The best order of 7 unequal ions on a ring

7 classical particles move on a circle of radius 1: 1 of kind A (charge q = 1), 2 of kind B (charge q = 2), 2 of kind C (charge q = 3) and 2 of kind D (charge q = 4). A pair at chord distance r adds qq′/r. Find the order in the ground state, and enclose its energy E₀.

Bounds, including the cost of other orders, are rounded outwards (lower ones down, upper ones up), and the closest rival's energy down and its slack up. Percentages come from the printed bounds.

Clusters first. Each pair is best off diametrically opposite, which gives AB 2 × 1, AC 2 × 1.5, AD 2 × 2, BB 1 × 2, BC 4 × 3, BD 4 × 4, CC 1 × 4.5, CD 4 × 6, DD 1 × 8. So E₀ ≥ 75.5. The sum of a triple's three such pair energies has the minimum (certified as below) ABB 4.569 (×1), ABC 6.228 (×4), ABD 7.859 (×4), ACC 8.437 (×1), ACD 10.611 (×4), ADD 13.321 (×1), BBC 9.206 (×2), BBD 11.437 (×2), BCC 12.079 (×2), BCD 14.893 (×8), BDD 18.276 (×2), CCD 19.019 (×2), CDD 23.051 (×2). Each pair lies in 5 triples, and dividing the total by 5 gives E₀ ≥ 86.07. The 35 clusters of 4, divided by 10, give 94.46. The 21 clusters of 5, divided by 10, give 101.51.

In a fixed cyclic order a pair's angle θ stays between 0 and 2π, and with r = 2 sin(θ/2) its energy has a second derivative of at least (1/8)qq′. Under shifts δ with Σqδ = 0, the pairs' Taylor terms ½ × (1/8)qq′(δ − δ′)² add up to (19/16)Σqδ², as Σq = 19. So trial angles with net torques G (per radian) bound their whole order by E ≥ E_trial − Σ (4/19)G²/q. Take ADBCCBD at 0, 46.7, 102, 151.8, 208.2, 258, 313.3 degrees. For each later particle, a row gives the distance, the pair energy and the torque on that particle, each calculated from the angles.
A₁ | 0.793, 5.046085, 5.8444 | 1.554, 1.28676, 0.521 | 1.94, 1.546596, 0.1942 | 1.94, 1.546596, −0.1942 | 1.554, 1.28676, −0.521 | 0.793, 5.046085, −5.8444
D₂ | 0.928, 8.619404, 8.2262 | 1.588, 7.557777, 2.8944 | 1.974, 6.07905, 0.495 | 1.926, 4.153999, −0.5819 | 1.456, 10.992442, −5.1794
B₃ | 0.842, 7.125285, 7.6751 | 1.599, 3.751479, 1.4083 | 1.956, 2.044681, 0.2173 | 1.926, 4.153999, −0.5819
C₄ | 0.945, 9.522786, 8.88 | 1.599, 3.751479, 1.4083 | 1.974, 6.07905, 0.495
C₅ | 0.842, 7.125285, 7.6751 | 1.588, 7.557777, 2.8944
B₆ | 0.928, 8.619404, 8.2262
particle | G | slack
A₁ | 0 | 0
D₂ | −0.0099 | 5.2×10⁻⁶
B₃ | 0.0284 | 8.5×10⁻⁵
C₄ | −0.0196 | 2.7×10⁻⁵
C₅ | 0.0196 | 2.7×10⁻⁵
B₆ | −0.0284 | 8.5×10⁻⁵
D₇ | 0.0099 | 5.2×10⁻⁶
The rows' pair energies sum to 15.758882 + 37.402672 + 17.075444 + 19.353315 + 14.683062 + 8.619404. The minimum for ADBCCBD is therefore in [112.89254, 112.89278].

trial for ADBCCBD | lower | upper | gap/E₀
equal spacing | 110.1 | 113.4 | 2.9%
equilibrium rounded to 5° | 112.60 | 112.98 | 0.34%
equilibrium rounded to 1° | 112.872 | 112.896 | 0.021%
equilibrium rounded to 0.1° | 112.89254 | 112.89278 | 0.00021%
Measured from the final upper bound, the cluster bounds leave 33%, 24%, 16% and 10%.

The closest rival, ACCBDBD, taken at 0, 41.1, 97.4, 147.1, 202.5, 258.3, 314, has the torques 0.027, −0.014, −0.022, 0.02, 0.017, −0.002, −0.026, so it can't go below its energy less its slack, 112.9107 − 0.0003 = 112.9104. Certifying all 48 orders (up to rotation and reflection) at their equilibria, in interval arithmetic, took 0.04 s. The table has the lowest 14 and the highest two.
rank | order | spacings, each to the nearest degree | E, at least
1 | ADBCCBD | 47, 55, 50, 56, 50, 55, 47 | 112.89275
2 | ACCBDBD | 41, 56, 50, 55, 56, 56, 46 | 112.9107
3 | ADBCBCD | 47, 55, 50, 49, 50, 63, 47 | 112.9246
4 | ACDBCBD | 41, 63, 55, 50, 50, 55, 46 | 112.9325
5 | ACBDBCD | 41, 49, 55, 55, 50, 63, 46 | 112.9335
6 | ACBDCBD | 41, 50, 55, 63, 50, 55, 46 | 112.9353
7 | ACBCDBD | 41, 49, 50, 63, 56, 56, 46 | 112.9449
8 | ADBBCCD | 47, 55, 43, 49, 57, 63, 47 | 112.9568
9 | ACCDBBD | 41, 57, 63, 55, 43, 55, 46 | 112.9588
10 | ACBDBDC | 40, 49, 55, 56, 56, 63, 41 | 112.9681
11 | ABDBCCD | 35, 55, 55, 50, 57, 63, 46 | 112.9786
12 | ABDCCBD | 35, 55, 63, 57, 50, 55, 45 | 112.9810
13 | ACDBBCD | 41, 63, 55, 43, 49, 63, 46 | 112.9859
14 | ADCBBCD | 47, 63, 49, 42, 49, 63, 47 | 112.9869
47 | ABBCDDC | 34, 42, 49, 63, 70, 63, 40 | 113.215
48 | ABCDDCB | 33, 49, 63, 70, 63, 49, 33 | 113.255
The first equilibrium's energy is at most 112.89276. So 112.89275 ≤ E₀ ≤ 112.89276, and the ground state is ADBCCBD. Any inequivalent order costs at least 0.017 more, about 0.015% of E₀.